Foreseeing from small pieces where a 2-RDM bound needs help: 10 electrons in 8 orbitals of methyl vinyl ether with its C4–H9 and C4–H10 bonds stretched to 1.40 Å

Methyl vinyl ether (C₃H₆O, SMILES COC=C, with its heavy atoms numbered from the left), with its C4–H9 and C4–H10 bonds stretched from 1.07 to 1.40 Å. Bond lengths in Å: C3–C4 1.32. We keep 10 electrons in 8 localized RHF/6-31G* orbitals, and freeze the other 22. Filled in the mean field: 1 = sp(O), 2 = p(O), 3 = σ(C4–H10), 4 = π(C3–C4), 5 = σ(C4–H9). Empty: 6 = σ*(C4–H10), 7 = σ*(C4–H9), 8 = π*(C3–C4).

H = Σ h_pq E_pq + ½ Σ (pq|rs)(E_pq E_rs − δ_qr E_ps), where E_pq = a_p†a_q + b_p†b_q, and a and b annihilate up and down electrons. Our bounds are for this finite model, defined by these rounded integrals, with h_pq = h_qp, (pq|rs) = (qp|rs) = (rs|pq) and all others zero. Repulsion integrals under 12 were replaced by their mean field. All energies are in millihartree.
h11 = −4208, h22 = −3875, h33 = −3344, h44 = −3281, h55 = −3203, h66 = −2808, h77 = −2713, h88 = −3075, h13 = −10, h15 = 15, h16 = −16, h24 = −22, h28 = 112, h35 = −123, h36 = −387, h37 = 18, h48 = 117, h56 = −34, h57 = −448, h67 = −17
(11|11) = 886, (11|22) = 694, (11|33) = 210, (11|44) = 254, (11|55) = 167, (11|66) = 206, (11|77) = 174, (11|88) = 294, (22|22) = 738, (22|33) = 205, (22|44) = 272, (22|55) = 174, (22|66) = 202, (22|77) = 180, (22|88) = 317, (33|33) = 594, (33|44) = 352, (33|55) = 345, (33|66) = 574, (33|77) = 358, (33|88) = 352, (44|44) = 467, (44|55) = 353, (44|66) = 359, (44|77) = 361, (44|88) = 465, (55|55) = 592, (55|66) = 356, (55|77) = 574, (55|88) = 351, (66|66) = 599, (66|77) = 372, (66|88) = 359, (77|77) = 600, (77|88) = 359, (88|88) = 494
(12|12) = 82, (28|28) = 33, (34|34) = 17, (35|35) = 14, (36|36) = 161, (37|37) = 18, (38|38) = 20, (45|45) = 17, (46|46) = 12, (47|47) = 12, (48|48) = 133, (56|56) = 18, (57|57) = 161, (58|58) = 20, (67|67) = 20, (68|68) = 15, (78|78) = 16
(11|16) = 16, (11|28) = −100, (11|37) = −14, (11|48) = 48, (11|57) = 29, (22|28) = −100, (22|36) = 17, (22|37) = −12, (22|48) = 60, (22|57) = 29, (33|24) = −15, (33|28) = 27, (33|35) = 18, (33|36) = 12, (33|37) = −12, (33|48) = −93, (33|56) = 33, (33|57) = 91, (44|28) = 37, (44|36) = 87, (44|57) = 88, (44|67) = −24, (55|24) = −17, (55|28) = 32, (55|35) = 20, (55|36) = 90, (55|37) = 33, (55|48) = −91, (55|56) = −13, (66|24) = −16, (66|28) = 28, (66|35) = 13, (66|37) = −13, (66|48) = −95, (66|56) = 28, (66|57) = 100, (77|24) = −18, (77|28) = 32, (77|35) = 15, (77|36) = 101, (77|37) = 27, (77|48) = −95, (77|56) = −14, (88|28) = 33, (88|35) = 12, (88|36) = 90, (88|48) = 18, (88|57) = 91, (88|67) = −20
(12|18) = −22, (24|48) = 25, (28|36) = 13, (34|38) = −17, (34|46) = 13, (34|68) = −14, (35|36) = 19, (35|37) = 12, (35|48) = −14, (35|57) = 18, (36|48) = −39, (36|57) = 43, (36|67) = −14, (37|67) = 15, (38|46) = −13, (38|58) = 12, (38|68) = 16, (45|47) = 13, (45|58) = −17, (45|78) = −14, (46|68) = −13, (47|58) = −13, (47|78) = −13, (48|57) = −39, (56|67) = 14, (57|67) = −15, (58|78) = 16

We want to raise a lower bound on the energy E of the lowest singlet. In a large molecule, trying every condition would be too slow. Can small pieces of it, as in the method of increments, tell us which to add? The variational 2-RDM (two-electron reduced density matrix) lower bound, or bootstrap, is a semidefinite program. Its unknowns are the one- and two-body moments (expectation values), and it minimizes ⟨H⟩ under conditions that the true state meets. The moments that it finds, the minimizer, need not be those of any state. They can be taken real, and averaged over spin rotations and the changes of orbitals' signs that leave H unchanged. We start with the sum rules ⟨N⟩ = 10, ⟨E_pq N⟩ = 10⟨E_pq⟩ and ⟨S²⟩ = 0, and with ⟨O†O⟩ ≥ 0 for every O that removes two electrons (the P condition), adds two (Q) or moves one (G). At each step we try several further conditions, and keep the cheapest that gains at least three quarters as much as the best.

For orbital 1, say, α1 = a1†a1, β1 = b1†b1, α1′ = 1 − α1, n1 = E11, m1 = 2 − n1, S1 is its spin, and z1, s1 and d1 project on zero, single and double occupation. A configuration lists the number of electrons in each orbital. The upper bound comes from a truncated configuration-interaction (CI) trial state, here multireference CISD (up to two electrons moved from 22222000 or 22202002), at −20780.862. Its main configurations, with their weights rounded down, are 22222000 92.3%, 22202002 3.1%, 22220020 1.6%, 22022200 1.6%, 22112101 0.28%, 22211011 0.27%. We build several such states with the help of full CI, which is affordable here, and pick one with a small error. Full CI also guides the search, by showing how much is left to gain. Numbers are computed in floating point unless they are called proved. Proved bounds are rounded outwards. Unproved energies and gains can be off by 1 in their last digit, as we round them so that they add up. Working uses the printed numbers, an expectation value given without working uses the unrounded moments, and a 0 may be a small number rounded.

We group each empty orbital with the filled one with which it has the largest exchange integral (pq|pq), which gives {1}, {2}, {3,6}, {4,8} and {5,7}. A piece is a few of these groups, with the other orbitals frozen at their mean-field occupations. P, Q and G are exact for two electrons or two holes, so the error starts with pairs of groups. We compare them with the lowest singlet of each such piece that has two to four empty orbitals.
piece | filled orbitals | largest integral that excites both | gap
{3,4,6,8} | σ(C4–H10) and π(C3–C4) | (36|48) = −39 | 1.987
{3,5,6,7} | σ(C4–H10) and σ(C4–H9) | (36|57) = 43 | 0.913
{4,5,7,8} | π(C3–C4) and σ(C4–H9) | (48|57) = −39 | 2.009
If these errors simply added, the whole bound's would be 4.909.

Step 1. P, Q and G give −20789.333, which leaves a gap of 8.471. We show a few of the moments, rounded, in units of 10⁻⁴. We mostly pick ones that differ a lot from the trial state's, or that a test below depends on.
moment | meaning | trial state | minimizer
d8 | π*(C3–C4) doubly occupied | 345 | 412
m3m5 | holes in σ(C4–H10) times holes in σ(C4–H9) | 18 | 196
m5n6 | holes in σ(C4–H9) times electrons in σ*(C4–H10) | 22 | 192
S3·S8 | spin correlation of σ(C4–H10) and π*(C3–C4) | 4 | 12
E63² | a pair from σ(C4–H10) to σ*(C4–H10) | −2572 | −2849
E75² | a pair from σ(C4–H9) to σ*(C4–H9) | −2572 | −2853
E54E87 | electrons from π(C3–C4) to σ(C4–H9) and from σ*(C4–H9) to π*(C3–C4) | 333 | 511
Against the trial state, the minimizer changes the terms of H that move no electrons by +12.38. Among the others, it saves most on moving a pair from σ(C4–H9) to σ*(C4–H9) (−4.52), then a pair from σ(C4–H10) to σ*(C4–H10) (−4.47), then a pair from π(C3–C4) to π*(C3–C4) (−2.35).
With K = n6 + n7 + n8 electrons excited, ⟨K(K − 1)⟩/⟨K⟩ would be 1 for double excitations alone. It is 1.07 in the trial state and 1.64 in the minimizer, whose excitations come in larger bunches.

To find the numbered tests, we scan thousands of simple inequalities at the minimizer, and pick a few that it breaks, favouring short ones with a large estimated gain.

Erdahl's T2 condition is ⟨O†O + OO†⟩ ≥ 0 for any sum O of products of a creator followed by two annihilators. The three-body terms cancel.
(1) This tests the amplitude for moving two electrons from π(C3–C4) and σ*(C4–H9) to σ(C4–H9) and π*(C3–C4) with the T2 operators u = b8†a4a8, v = b6†a3a8 and w = b7†a5a8, writing (u,v) for ⟨u†v + vu†⟩.
(u,u) = ⟨α4α8β8′ + α4′α8′β8⟩ = ⟨½ n8 − d8 + ⅔ S4·S8⟩ = ½(841) − 412 + ⅔(−8) ≈ 3.2
(v,v) = ⟨α3β6′α8 + α3′β6α8′⟩ = ⟨½ n8 + ¼ m3n6 − ¼ m3n8 − ¼ n6n8 + ⅓ S3·S6 + ⅓ S3·S8 + ⅓ S6·S8⟩ = ½(841) + ¼(920) − ¼(219) − ¼(208) + ⅓(−17) + ⅓(12) + ⅓(−13) ≈ 538
(w,w) = ⟨α5β7′α8 + α5′β7α8′⟩ = ⟨½ n8 + ¼ m5n7 − ¼ m5n8 − ¼ n7n8 + ⅓ S5·S7 + ⅓ S5·S8 + ⅓ S7·S8⟩ = ½(841) + ¼(918) − ¼(210) − ¼(214) + ⅓(−13) + ⅓(9) + ⅓(−10) ≈ 539
(u,v) = ⟨−a3†b8†b6a4⟩ = ⟨−⅓ E34E86 − ⅙ E84E36⟩ = −⅓(512) − ⅙(−296) ≈ −121
(u,w) = ⟨−a5†b8†b7a4⟩ = ⟨−⅓ E54E87 − ⅙ E84E57⟩ = −⅓(511) − ⅙(−281) = −123.5
(v,w) = ⟨−a3†b7†b6a5⟩ = ⟨−⅓ E35E76 − ⅙ E75E36⟩ = −⅓(−90) − ⅙(286) ≈ −17.7
For O = 5u + v + w, (O,O) = 25(3.2) + 538 + 539 + 10(−121) + 10(−123.5) + 2(−17.7) ≈ −1323, which is impossible. The trial state gives 183.

(2) The spin of σ(C4–H10) can couple to π*(C3–C4) only while that holds one electron, and S3·S8 is −¾ in a singlet and ¼ in a triplet. So S3·S8 ≤ ¼ s8.
⟨¼ s8 − S3·S8⟩ = ¼(17) − 12 = −7.75, which is impossible. The trial state gives 11.4.

T1 is like T2, but for products of three annihilators. Braces limit O to some orbitals. Doublet or quartet limits O to that spin. We can ask that a few orbitals have a positive reduced density matrix, with only the electron numbers and spins that the other orbitals can complete. Its higher moments are new unknowns, shared with any other condition on those orbitals.
A condition's cost is its number of Lagrange multipliers: one for an equation or inequality, and r(r + 1)/2 for each spin block with r rows, which makes 6304 for P, Q and G. Its gain is the rise in the bound when we add it and solve again. Its gain in its piece is defined in the same way, for the piece made of its own orbitals, with the conditions kept so far that lie there.
condition | cost | gain in its piece | gain
T1 on {3,4,6,8} | 220 | 1.891 | 1.152
T1 on {4,5,7,8} | 220 | 1.913 | 1.145
quartet T2 on {3,5,6,7} | 300 | 0.839 | 1.162
density matrix of {3,4,6,8} | 902 | 1.987 | 1.758
density matrix of {3,5,6,7} | 902 | 0.913 | 2.138
density matrix of {4,5,7,8} | 902 | 2.009 | 1.686
We keep the density matrix of {3,5,6,7}, and the gap falls to 6.333.

Step 2.
moment | meaning | trial state | minimizer
d6 | σ*(C4–H10) doubly occupied | 175 | 216
n6n8 | electrons in σ*(C4–H10) times electrons in π*(C3–C4) | 60 | 182
n7n8 | electrons in σ*(C4–H9) times electrons in π*(C3–C4) | 56 | 192
E63² | a pair from σ(C4–H10) to σ*(C4–H10) | −2572 | −2815
E34E86 | electrons from π(C3–C4) to σ(C4–H10) and from σ*(C4–H10) to π*(C3–C4) | 341 | 478
⟨K(K − 1)⟩/⟨K⟩ is 1.45, against 1.07 in the trial state.

The negative eigenvalues of the whole T1 matrix, over spin orbitals, add up to −1034 in those units, with most weight on products of the orbitals 348 (9%), 478 (9%), 458 (9%) and 468 (8%). Those of T2 add up to −5745, led by 8†48 (5%), 4†48 (4%), 4†36 (3%) and 3†48 (3%).

(3) This tests the amplitude for moving two electrons from π(C3–C4) and σ*(C4–H10) to σ(C4–H10) and π*(C3–C4) with the T2 operators u = b6†a3a6, v = b6†a4a8 and w = b8†a4a6.
(u,u) = ⟨α3α6β6′ + α3′α6′β6⟩ = ⟨½ n6 − d6 + ⅔ S3·S6⟩ = 6
(v,v) = ⟨α4β6′α8 + α4′β6α8′⟩ = ⟨½ n8 + ¼ m4n6 − ¼ m4n8 − ¼ n6n8 + ⅓ S4·S6 + ⅓ S4·S8 + ⅓ S6·S8⟩ = 8
(w,w) = ⟨α4α6β8′ + α4′α6′β8⟩ = ⟨½ n6 − ¼ m4n6 + ¼ m4n8 − ¼ n6n8 + ⅓ S4·S6 + ⅓ S4·S8 + ⅓ S6·S8⟩ = 531
(u,v) = ⟨a4†a8†a6a3⟩ = ⟨⅙ E43E86 − ⅙ E83E46⟩ = 0
(u,w) = ⟨−a3†b8†b6a4⟩ = ⟨−⅓ E34E86 − ⅙ E84E36⟩ = −110
(v,w) = ⟨−a8†b8†b6a6⟩ = ⟨−½ E86²⟩ = −26
For O = 5u + v + w, (O,O) = 25(6) + 8 + 531 + 10(0) + 10(−110) + 2(−26) = −463, which is impossible. The trial state gives 92.

T2′ extends T2 by letting each of its two squares add its own single annihilators, on any of the same orbitals, to O.
condition | cost | gain in its piece | gain
quartet T2 on {3,4,6,8} | 300 | 1.891 | 1.040
quartet T2 on {4,5,7,8} | 300 | 1.913 | 0.927
T1 on {1,3,4,6,8} | 875 | 1.891 | 0.973
density matrix of {3,4,6,8} | 902 | 1.987 | 1.382
quartet T2 on {1,3,4,6,8} | 1275 | 1.891 | 1.040
T2′ on {3,4,6,8} | 2928 | 1.962 | 1.174
T2′ on {3,5,6,7} | 2928 | 0.000 | 0.000
T2′ on {4,5,7,8} | 2928 | 1.984 | 1.023
We keep quartet T2 on {3,4,6,8}, and the gap falls to 5.293.

Step 3.
moment | meaning | trial state | minimizer
z5 | σ(C4–H9) empty | 175 | 214
m5n8 | holes in σ(C4–H9) times electrons in π*(C3–C4) | 62 | 207
n7n8 | electrons in σ*(C4–H9) times electrons in π*(C3–C4) | 56 | 206
E75² | a pair from σ(C4–H9) to σ*(C4–H9) | −2572 | −2797
E54E87 | electrons from π(C3–C4) to σ(C4–H9) and from σ*(C4–H9) to π*(C3–C4) | 333 | 516
⟨K(K − 1)⟩/⟨K⟩ is 1.37, against 1.07 in the trial state.

(4) This tests the amplitude for moving two electrons from π(C3–C4) and σ*(C4–H9) to σ(C4–H9) and π*(C3–C4) with the T2 operators u = b5†a5a7, v = b3†a4a8 and w = b4†a5a8.
(u,u) = ⟨α5β5′α7 + α5′β5α7′⟩ = ⟨½ m5 − z5 + ⅔ S5·S7⟩ = ½(469) − 214 + ⅔(−18) = 8.5
(v,v) = ⟨β3′α4α8 + β3α4′α8′⟩ = ⟨½ m4 − ¼ m3m4 + ¼ m3n8 − ¼ m4n8 + ⅓ S3·S4 + ⅓ S3·S8 + ⅓ S4·S8⟩ = ½(773) − ¼(106) + ¼(118) − ¼(1503) + ⅓(−22) + ⅓(9) + ⅓(−11) = 5.75
(w,w) = ⟨β4′α5α8 + β4α5′α8′⟩ = ⟨½ m5 − ¼ m4m5 + ¼ m4n8 − ¼ m5n8 + ⅓ S4·S5 + ⅓ S4·S8 + ⅓ S5·S8⟩ = ½(469) − ¼(189) + ¼(1503) − ¼(207) + ⅓(−19) + ⅓(−11) + ⅓(14) ≈ 506
(u,v) = 0
(u,w) = ⟨−a8†b5†b4a7⟩ = ⟨−⅓ E54E87 − ⅙ E84E57⟩ = −⅓(516) − ⅙(−319) ≈ −119
(v,w) = ⟨−a5†b3†b4a4⟩ = ⟨−½ E34E54⟩ = −½(94) = −47
For O = 5u + 2v + w, (O,O) = 25(8.5) + 4(5.75) + 506 + 20(0) + 10(−119) + 4(−47) = −636.5, which is impossible. The trial state gives 93.

From here on, if no candidate gains much, we also try T2′ on one or two pieces of three groups, which we pick by an estimate on the whole molecule.
condition | cost | gain in its piece | gain
T1 on {3,4,6,8} | 220 | 0.000 | 0.016
T1 on {1,3,5,6,7} | 875 | 0.000 | 0.000
density matrix of {3,4,6,8} | 902 | 0.096 | 0.342
quartet T2 on {2,4,5,7,8} | 1275 | 1.972 | 0.837
T2′ on {3,5,6,7} | 2928 | 0.000 | 0.000
T2′ on {4,5,7,8} | 2928 | 1.984 | 1.037
We keep quartet T2 on {2,4,5,7,8}, and the gap falls to 4.456.

Step 4.
moment | meaning | trial state | minimizer
d7 | σ*(C4–H9) doubly occupied | 175 | 199
d8 | π*(C3–C4) doubly occupied | 345 | 364
m3 | holes in σ(C4–H10) | 402 | 468
n6 | electrons in σ*(C4–H10) | 399 | 468
E63² | a pair from σ(C4–H10) to σ*(C4–H10) | −2572 | −2731
Against the trial state, the minimizer changes the terms of H that move no electrons by +8.81. Among the others, it saves most on moving a pair from σ(C4–H10) to σ*(C4–H10) (−2.57), then a pair from σ(C4–H9) to σ*(C4–H9) (−2.50), then two electrons from π(C3–C4) and σ(C4–H9) to σ*(C4–H9) and π*(C3–C4) (−1.89).
⟨K(K − 1)⟩/⟨K⟩ is 1.29, against 1.07 in the trial state.

The negative eigenvalues of T1 add up to −598, led by 457 (8%), 368 (8%), 448 (8%) and 578 (7%). Those of T2 add up to −3408, led by 8†48 (4%), 4†36 (4%), 4†57 (4%) and 4†48 (4%).

(5) This tests the amplitude for moving two electrons from σ(C4–H9) and σ*(C4–H10) to σ(C4–H10) and σ*(C4–H9) with the T2 operators u = b7†a6a7, v = b8†a6a8 and w = b5†a3a7.
(u,u) = ⟨α6α7β7′ + α6′α7′β7⟩ = ⟨½ n7 − d7 + ⅔ S6·S7⟩ = ½(460) − 199 + ⅔(−4) ≈ 28.3
(v,v) = ⟨α6α8β8′ + α6′α8′β8⟩ = ⟨½ n8 − d8 + ⅔ S6·S8⟩ = ½(788) − 364 + ⅔(−32) ≈ 8.7
(w,w) = ⟨α3β5′α7 + α3′β5α7′⟩ = ⟨½ m3 − ¼ m3m5 − ¼ m3n7 + ¼ m5n7 + ⅓ S3·S5 + ⅓ S3·S7 + ⅓ S5·S7⟩ = ½(468) − ¼(66) − ¼(76) + ¼(847) + ⅓(−5) + ⅓(−8) + ⅓(−17) ≈ 400
(u,v) = ⟨−a7†b8†b7a8⟩ = ⟨⅔ S7·S8⟩ = ⅔(−27) = −18
(u,w) = ⟨−a3†b7†b5a6⟩ = ⟨−⅙ E35E76 − ⅓ E75E36⟩ = −⅙(−58) − ⅓(276) ≈ −82
(v,w) = 0
For O = 6u + 6v + w, (O,O) = 36(28.3) + 36(8.7) + 400 + 72(−18) + 12(−82) + 12(0) = −548, which is impossible. The trial state gives 132.

condition | cost | gain in its piece | gain
T1 on {3,4,6,8} | 220 | 0.000 | 0.061
T1 on {2,3,4,6,8} | 875 | 0.148 | 0.123
density matrix of {4,5,7,8} | 902 | 2.009 | 0.365
quartet T2 on {1,4,5,7,8} | 1275 | 1.913 | 0.000
quartet T2 on {2,3,5,6,7} | 1275 | 0.000 | 0.000
T2′ on {4,5,7,8} | 2928 | 1.984 | 0.221
T2′ on {2,4,5,7,8} | 10455 | 0.088 | 0.427
T2′ on {3,4,5,6,7,8} | 30201 | 3.088 | 2.345
We keep T2′ on {3,4,5,6,7,8}, and the gap falls to 2.111.

At three of the four steps, a condition with the largest gain in its piece also gained most in the whole. These four additions cost 32678. Leaving out each addition in turn would lose 0.000, 0.000, 0.000 and 2.345. So quartet T2 on {2,4,5,7,8}, for one, could now be dropped. For comparison, P, Q and G would leave 2.871 with all of T1 at a cost of 15792, or 1.751 with all of T2′ at a cost of 164856.

For the conditions that we kept, the Lagrange multipliers write H as a constant plus terms with nonnegative expectation values (a sum-of-squares certificate, too long to print). Rounding them and the trial state, checking in exact arithmetic and rounding the result outwards proves −20782.973 ≤ E ≤ −20780.862.
Evaluating the certificate in the trial state shows where the remaining gap is, rounded so as to add up: 0.063 in P, 0.120 in Q, 0.853 in G, 0.004 in the density matrix of {3,5,6,7} and 1.071 in T2′ on {3,4,5,6,7,8}. The other conditions have under 0.001 each. Full CI gives −20782.468, so 1.606 of the gap is the trial state's own error.